Finite-size gap criteria for a qutrit chain with a matrix-product ground state

On an infinite chain with the states |0⟩, |1⟩, |2⟩, Ω has amplitudes ⋯A(s₁)A(s₂)⋯, where
A(0) = [[2,2], [1,−1]]
A(1) = [[1,−1], [1,1]]
A(2) = [[1,−1], [−1,1]]
In H = Σhᵢ, each h projects 2 adjacent sites on the kernel of their density matrix in Ω. Bound the bulk gap Δ.

All bounds are rounded outwards (lower ones down, upper ones up). The percentage width comes from the printed bounds, as does the percentage after “at least”, which is rounded down.

The entries of A(s₁)A(s₂) give the 2-site states that occur in Ω:
(1,1): 6|00⟩ + 4|01⟩ + |10⟩ + 2|12⟩ + |20⟩ + 2|22⟩
(1,2): 2|00⟩ + 3|10⟩ − 2|11⟩ − 2|12⟩ + 3|20⟩ − 2|21⟩ − 2|22⟩
(2,1): |00⟩ + 2|02⟩ + 3|10⟩ + 2|11⟩ − |20⟩ − 2|22⟩
(2,2): 3|00⟩ − 2|01⟩ − 2|02⟩ + |10⟩ − 3|20⟩ + 2|21⟩ + 2|22⟩
They span 4 of 9 dimensions. Products of length 2 span all 2×2 matrices and 3 sites have exactly 4 zero-energy states. So on any longer stretch those differ only by their end indices, and Ω is the infinite chain's only one. The range of h is the orthogonal complement, spanned by these vectors:
|02⟩ − |11⟩ + |21⟩
|02⟩ − |12⟩ + |22⟩
|02⟩ − 2|11⟩ + |12⟩ − 2|20⟩ − 2|21⟩
2|00⟩ + |02⟩ − 3|10⟩ − 2|12⟩ − |20⟩ − 2|22⟩
2|00⟩ − 4|01⟩ + 2|02⟩ − 2|10⟩ + |11⟩ + 2|12⟩ + 2|20⟩ − |21⟩

H² is H plus anticommutators, and only those of overlapping terms can be negative. Projectors obey {h₁,h₂} ≥ −c(h₁ + h₂), where c² is the largest eigenvalue x < 1 of h₁h₂. Its distinct blocks with such an x above 0:
On the 27 states connected to |000⟩ h₁ and h₂ have ranks 15 and 15; x = 0.734
So c ≤ 0.857: H² ≥ (1 − 2c)H has coefficient −0.714 and fails.

Finite-size criteria. Let εₘ be the least nonzero level of m consecutive terms. Here ε₅ ≥ 0.1005, so for weights wⱼ the translates of (Σwⱼhⱼ)² sum to at least ε₅(Σwⱼ)²H/5, by Cauchy–Schwarz. That sum counts the products of terms n apart with weight qₙ = Σwⱼwⱼ₊ₙ. Compared with q₁H², it lacks only products of commuting terms, which are ≥ 0, and h² = h bounds its excess.
Knabe's flat weights: w = (1, 1, 1, 1, 1), q = (5, 4, 3, 2, 1), so 4H² + H ≥ (5²/5)·0.1005H, which is empty unless ε₅ > 1/5.
Gosset and Mozgunov's j(m + 1 − j): w = (5, 8, 9, 8, 5), q = (259, 224, 154, 80, 25), so 224H² + 35H ≥ (35²/5)·0.1005H, which is empty unless ε₅ > 1/7.

The transfer map E(X) = ΣA(s)XA(s)ᵀ is [[6,2,2,6], [2,0,2,−4], [2,2,0,−4], [3,−1,−1,3]] on X₁₁,X₁₂,X₂₁,X₂₂. From (x + 2)(x − 9)(x² − 2x − 16) = 0 its top eigenvalue is λ = 9, with left eigenvector L = [[17,3], [3,13]] and right R = diag(2, 1). The next in modulus is 5.12, so the correlation length is 1.77.

One site has density matrix [[255,74,−2], [74,96,32], [−2,32,72]]/423. A single mode Σₓe^(ikx)(Oₓ − ⟨O⟩)Ω is orthogonal to Ω, so Δ is at most its energy f/S, where f and S are the Fourier sums over all x of ⟨O₀†HOₓ⟩ and of the connected Cₓ = ⟨O₀†Oₓ⟩. Cₓ and S come from unrounded values:
O | ⟨O⟩ | C₀, C₁, C₂ | f | k | S | Δ ≤
|0⟩⟨0| | 85/141 | 0.239, 0.0419, 0.0365 | 0.212 + 0.0182 cos k | 0 | 0.478 | 0.482
|0⟩⟨1| | 74/423 | 0.196, 0.0125, 0.0261 | 0.1296 + 0.02076 cos k | 0 | 0.3153 | 0.477
|0⟩⟨2| | −2/423 | 0.170, 0.00523, 0.0204 | 0.14128 − 0.018434 cos k | 0 | 0.26480 | 0.464
|1⟩⟨0| | 74/423 | 0.572, 0.0125, 0.0261 | 0.5505 + 0.07076 cos k | π | 0.5976 | 0.803
|1⟩⟨1| | 32/141 | 0.175, −0.00633, 0.00266 | 0.219 + 0.00212 cos k | π | 0.196 | 1.11
|1⟩⟨2| | 32/423 | 0.164, 0.00899, −0.00806 | 0.1864 + 0.002312 cos k | π/3 | 0.1838 | 1.03
|2⟩⟨0| | −2/423 | 0.603, 0.00523, 0.0204 | 0.832 + 0.0330 cos k | 0 | 0.697 | 1.25
|2⟩⟨1| | 32/423 | 0.221, 0.00899, −0.00806 | 0.269 + 0.0355 cos k | 2π/3 | 0.220 | 1.15
|2⟩⟨2| | 8/47 | 312/2209, 0.0467, 0.0215 | 0.149 + 0.0489 cos k | 0 | 0.340 | 0.583
Optimizing a plane wave of one tensor B that replaces the A's on 1, 2, 3, 4, 5 sites (8, 24, 72, 216, 648 parameters, 2 s) gives Δ ≤ 0.0858, 0.0850, 0.0848, 0.0847, 0.0846 at k = 0.

The lower bounds from each length follow, but no length makes a finite-size criterion positive. A semidefinite program also finds a γ for which H² − γH splits into positive m-term pieces and positive distant products, so Δ ≥ γ.
m | largest matrix | εₘ ≥ | unknowns in the program | γ | seconds
2 | 27 | 0.1434 | 15 | 0.0668 | 0.02
3 | 81 | 0.1230 | 276 | 0.0744 | 0.2
4 | 243 | 0.1091 | 3003 | 0.0786 | 9
5 | 729 | 0.1005 | – | not run | 0.4

So 0.0786 ≤ Δ ≤ 0.0846, a width of 7.1% of the upper bound. The level ε₅ exceeds Δ by at least 18%.

Multiplying A(1) by t and rebuilding h gives these brackets, from γ on 3 terms and B on 4 sites:
t | correlation length | Δ
1/3 | 3.85 | 0.00262 to 0.00857
1/2 | 3.26 | 0.0108 to 0.0205
1 | 1.77 | 0.0744 to 0.0847
2 | 1.13 | 0.0772 to 0.0989
3 | 2.58 | 0 to 0.0169